A dilute three-dimensional Bose gas with one repulsive step

Spinless bosons fill space, with ħ = mass = 1 and a pair potential v(r) that is 100 up to r = 1 and 0 beyond. We bound the ground-state energy per particle, e, in the thermodynamic limit, at the densities n = 0.00005, n = 10⁻⁸, n = 10⁻¹⁰ and n = 10⁻¹⁵.

Bounds on e are rounded outwards (lower ones down, upper ones up), and the gaps between them come from the printed numbers. Each k² is rounded down.

Solve ∇²f = vf outwards, with sinh(κr)/r and cosh(κr)/r, κ = √v: κ = 10 gives f′/f = 9.000 at r = 1. Matching 1 − a/r gives the scattering length a = 9.000/10 = 0.9000. Energies marked * are in units of the dilute limit, 2πna. The mean field would give e* ≤ 37.038.

Dyson's lemma. If −∇²f + vf = k²f has f > 0 and f′ ≥ 0 up to R, then integrating along rays in the other particles' Voronoi cells gives H ≥ k²X/2, where X counts the particles with a neighbour within R. The others form a packing, so their share is at most √2/(nR³) (Hales), and e ≥ k²(1 − share)/2.

From above, take such an f with f′(b) just above 0, scaled to 1 from b on. Its product over pairs has e = (n/2)∫g(v − ½∇²ln f) (Jackson–Feenberg). The bracket is nonnegative, and as f ≤ 1 the pair distribution obeys g ≤ f²/(1 − h)², with h = n∫(1 − f²). So e ≤ e₂/(1 − h)², where e₂ = (n/2)∫(f′² + vf²).

Quantity | n = 0.00005 | n = 10⁻⁸ | n = 10⁻¹⁰ | n = 10⁻¹⁵
na³ | 0.0000365 | 7.29×10⁻⁹ | 7.29×10⁻¹¹ | 7.29×10⁻¹⁶
R | 38 | 640 | 3200 | 150000
k² | 0.0000513 | 1.03×10⁻⁸ | 8.24×10⁻¹¹ | 8×10⁻¹⁶
packed share | 0.515 | 0.539 | 0.4316 | 0.419
e* ≥ | 0.0439 | 0.0419 | 0.0414 | 0.0410
b | 15 | 200 | 1000 | 50000
h | 0.02626 | 0.000907 | 0.000227 | 5.66×10⁻⁶
e₂* | 1.07671 | 1.0054 | 1.0011 | 1.0000
e* ≤ | 1.1356 | 1.0073 | 1.0016 | 1.0001

Cells (Lieb–Yngvason). In Neumann cells of side ℓ, keep a share η of the kinetic energy, with gap Δ = ηπ²/(2ℓ²), and turn the rest into UX, with U = (1 − η)k²/2. In the constant state |0⟩ of p particles, let q be the chance that a pair is within R, and q₀ ≤ 1 its value without walls. Then ⟨X⟩ ≥ x = p(q/q₀)(1 − (1 − q₀)^(p−1)), and counting pairs gives ⟨X²⟩/⟨X⟩ ≤ w = min(p, p(p − 1)q[2 + (p − 2)(4q₀ + (p − 3)q)]/x). Since X ≥ X|0⟩⟨0|X/⟨X⟩, the cell's energy Eₚ is at least the smaller root of E² − (Δ + Uw)E + ΔUx, and E₁ = 0. If Eₚ ≥ μp − c up to a p at which Eₚ ≥ μp, superadditivity extends that to all p, and e ≥ μ − c/(nℓ³). The tables show a few p, and their x, w and Eₚ* use unrounded inputs.

n = 0.00005: ℓ = 35, R = 14, k² = 0.0011 and η = 0.38 give Δ* = 5.41, U* = 1.21 and q = 0.1631. Take μ* = 0.28719.
p | 2 | 4 | 6
x | 0.3263 | 1.480 | 2.884
w | 2.000 | 4.000 | 6.000
Eₚ* | 0.28243 | 1.0518 | 1.7237
Eₚ* − μ*p | −0.29195 | −0.09696 | 0.00056
The worst of all p ≤ 6 is p = 2, so e* ≥ 0.28719 − 0.29195/2.14375, which certifies 0.151.

n = 10⁻⁸: ℓ = 790, R = 170, k² = 5.54×10⁻⁷ and η = 0.25 give Δ* = 35.0, U* = 3.67 and q = 0.03236. Take μ* = 0.6596.
p | 2 | 4 | 9 | 13
x | 0.06471 | 0.3723 | 2.016 | 4.036
w | 2.000 | 2.502 | 5.231 | 9.250
Eₚ* | 0.1974 | 1.111 | 5.298 | 8.588
Eₚ* − μ*p | −1.1218 | −1.5274 | −0.6384 | 0.0132
The worst of all p ≤ 13 is p = 4, so e* ≥ 0.6596 − 1.5274/4.93039, which certifies 0.349.

n = 10⁻¹⁰: ℓ = 4400, R = 700, k² = 7.88×10⁻⁹ and η = 0.17 give Δ* = 76.6, U* = 5.78 and q = 0.01401. Take μ* = 0.9744.
p | 2 | 4 | 8 | 16 | 24
x | 0.02802 | 0.1653 | 0.7459 | 2.993 | 6.454
w | 2.000 | 2.200 | 2.971 | 6.172 | 11.93
Eₚ* | 0.1410 | 0.8274 | 3.667 | 13.41 | 23.40
Eₚ* − μ*p | −1.8078 | −3.0702 | −4.1282 | −2.1804 | 0.0144
The worst of all p ≤ 24 is p = 8, so e* ≥ 0.9744 − 4.1282/8.5184, which certifies 0.489.

n = 10⁻¹⁵: ℓ = 340000, R = 24000, k² = 1.95×10⁻¹³ and η = 0.068 give Δ* = 513, U* = 16.1 and q = 0.001359. Take μ* = 1.491.
p | 2 | 19 | 39 | 87 | 135
x | 0.002718 | 0.4590 | 1.960 | 9.557 | 22.33
w | 2.000 | 2.501 | 4.139 | 12.99 | 29.34
Eₚ* | 0.04111 | 6.927 | 29.37 | 134.1 | 250.9
Eₚ* − μ*p | −2.94089 | −21.402 | −28.779 | 4.383 | 49.615
The worst of all p ≤ 135 is p = 39, so e* ≥ 1.491 − 28.779/39.304, which certifies 0.758.

Result | n = 0.00005 | n = 10⁻⁸ | n = 10⁻¹⁰ | n = 10⁻¹⁵
e* ≥, cells reoptimized for Temple's Ux(Δ − Uw)/(Δ − Ux) | 0.122 | 0.311 | 0.469 | 0.755
best gap/upper bound | 87% | 65% | 51% | 24%